Counting the bound states of a well between two plateaus

(a) A particle on the line has H = −d²/dx² + V with V = tanh⁴x − tanh³x + 8 tanh²x (ħ²/2m = 1). How many levels E₀ < E₁ < … lie below the continuum? Also enclose the highest of them.
(b) As in (a), with V = tanh⁴x − 2 tanh³x + 8 tanh²x.

Bounds are rounded outwards (lower ones down, upper ones up). Gaps and percentages come from the rounded numbers as printed.

(a) Put t = tanh x ∈ (−1, 1), so that t′ = 1 − t² and V = t⁴ − t³ + 8t², which tends to 10 on the left and 8 on the right. The continuum starts at 8, which is also the min–max value of any level that doesn't exist.

The Rosen–Morse potential V₀ = 35t²/4 − t/2 has levels eₙ = 35/4 − (5/2 − n)² − (1/16)/(5/2 − n)² while 5/2 − n > 1/2, and a continuum from 33/4. Since
  V − V₀ + 1/4 = t⁴ − t³ − 3t²/4 + t/2 + 1/4 = (1 − t)²(t + 1/2)² ≥ 0
min–max gives E₂ ≥ 33/4 − 1/4 = 8. So there are at most two levels.

Take φ = e^(x/4) (sech x)^(3/2) and the orthogonal χ = (t − 1/6)φ. Matrix elements are taken as (g, Hh) = ∫(g′h′ + Vgh). Averaging over the normalized φ², (n + 3)⟨tⁿ⁺¹⟩ = n⟨tⁿ⁻¹⟩ + (1/2)⟨tⁿ⟩, so ⟨t⟩ = 1/6, ⟨t²⟩ = 13/48, ⟨t³⟩ = 3/32, ⟨t⁴⟩ = 55/384, ⟨t⁵⟩ = 49/768 and ⟨t⁶⟩ = 383/4096. Then
  (φ, Hφ) = ⟨t⁴ − t³ + 41t²/4 − 3t/4 + 1/16⟩ = 55/384 − 3/32 + 533/192 − 1/8 + 1/16 = 1061/384
  (φ, Hχ) = ⟨t⁵ − 7t⁴/6 + 143t³/12 − 65t²/24 − 21t/16 + 23/96⟩ = 49/768 − 385/2304 + 143/128 − 845/1152 − 7/32 + 23/96 = 347/1152
  (χ, Hχ) = ⟨t⁶ − 4t⁵/3 + 263t⁴/18 − 187t³/36 − 311t²/72 + 23t/24 + 529/576⟩ = 383/4096 − 49/576 + 14465/6912 − 187/384 − 4043/3456 + 23/144 + 529/576 = 168373/110592
  ‖χ‖² = ⟨t² − t/3 + 1/36⟩ = 13/48 − 1/18 + 1/36 = 35/144
The Ritz values solve (E − 1061/384)(E − 168373/26880) = 120409/322560, so E₀ ≤ 80881/17920 − √((94103/53760)² + 120409/322560) < 2.6595 and E₁ ≤ 80881/17920 + √((94103/53760)² + 120409/322560) < 6.3675. That is below 8, so the count is exactly two.

With the same comparison to V₀ = 35t²/4 − t/2, min–max gives E₁ ≥ 233/36 − 1/4 = 56/9.

So 6.2222 ≤ E₁ ≤ 6.3675, a gap of 8.9% of its binding energy (1.64). Numerically (uncertified) E₁ ≈ 6.36425. On the same scale the lower bound misses it by 8.7%, and the upper by 0.20%.

(b) Put t = tanh x ∈ (−1, 1), so that t′ = 1 − t² and V = t⁴ − 2t³ + 8t², which tends to 11 on the left and 7 on the right. The continuum starts at 7, which is also the min–max value of any level that doesn't exist.

The Rosen–Morse potential V₀ = 12t² − 2t has levels eₙ = 12 − (3 − n)² − 1/(3 − n)² while 3 − n > 1, and a continuum from 10. Since
  V − V₀ + 3 = t⁴ − 2t³ − 4t² + 2t + 3 = (t + 1)²(1 − t)(3 − t) ≥ 0
min–max gives E₂ ≥ 10 − 3 = 7. So there are at most two levels.

Take φ = e^(x/2) (sech x)^(3/2) and the orthogonal χ = (t − 1/3)φ. Averaging over the normalized φ², (n + 3)⟨tⁿ⁺¹⟩ = n⟨tⁿ⁻¹⟩ + ⟨tⁿ⟩, so ⟨t⟩ = 1/3, ⟨t²⟩ = 1/3, ⟨t³⟩ = 1/5, ⟨t⁴⟩ = 1/5, ⟨t⁵⟩ = 1/7 and ⟨t⁶⟩ = 1/7. Then
  (φ, Hφ) = ⟨t⁴ − 2t³ + 41t²/4 − 3t/2 + 1/4⟩ = 1/5 − 2/5 + 41/12 − 1/2 + 1/4 = 89/30
  (φ, Hχ) = ⟨t⁵ − 7t⁴/3 + 149t³/12 − 65t²/12 − 3t/4 + 5/12⟩ = 1/7 − 7/15 + 149/60 − 65/36 − 1/4 + 5/12 = 164/315
  (χ, Hχ) = ⟨t⁶ − 8t⁵/3 + 565t⁴/36 − 95t³/9 − 41t²/18 + 5t/3 + 25/36⟩ = 1/7 − 8/21 + 113/36 − 19/9 − 41/54 + 5/9 + 25/36 = 242/189
  ‖χ‖² = ⟨t² − 2t/3 + 1/9⟩ = 1/3 − 2/9 + 1/9 = 2/9
The Ritz values solve (E − 89/30)(E − 121/21) = 13448/11025, so E₀ ≤ 611/140 − √((587/420)² + 13448/11025) < 2.583 and E₁ ≤ 611/140 + √((587/420)² + 13448/11025) < 6.146. That is below 7, so the count is exactly two.

The Rosen–Morse potential V₀ = 35t²/4 − 5t/4 has levels eₙ = 35/4 − (5/2 − n)² − (25/64)/(5/2 − n)² while 5/2 − n > √10/4, and a continuum from 15/2. Since
  V − V₀ + 1/2 = t⁴ − 2t³ − 3t²/4 + 5t/4 + 1/2 = (1 − t)(t + 1/2)²(2 − t) ≥ 0
min–max gives E₁ ≥ 911/144 − 1/2 = 839/144.

So 5.826 ≤ E₁ ≤ 6.146, a gap of 37% of its binding energy (0.862). Numerically (uncertified) E₁ ≈ 6.1384. On the same scale the lower bound misses it by 36%, and the upper by 0.88%.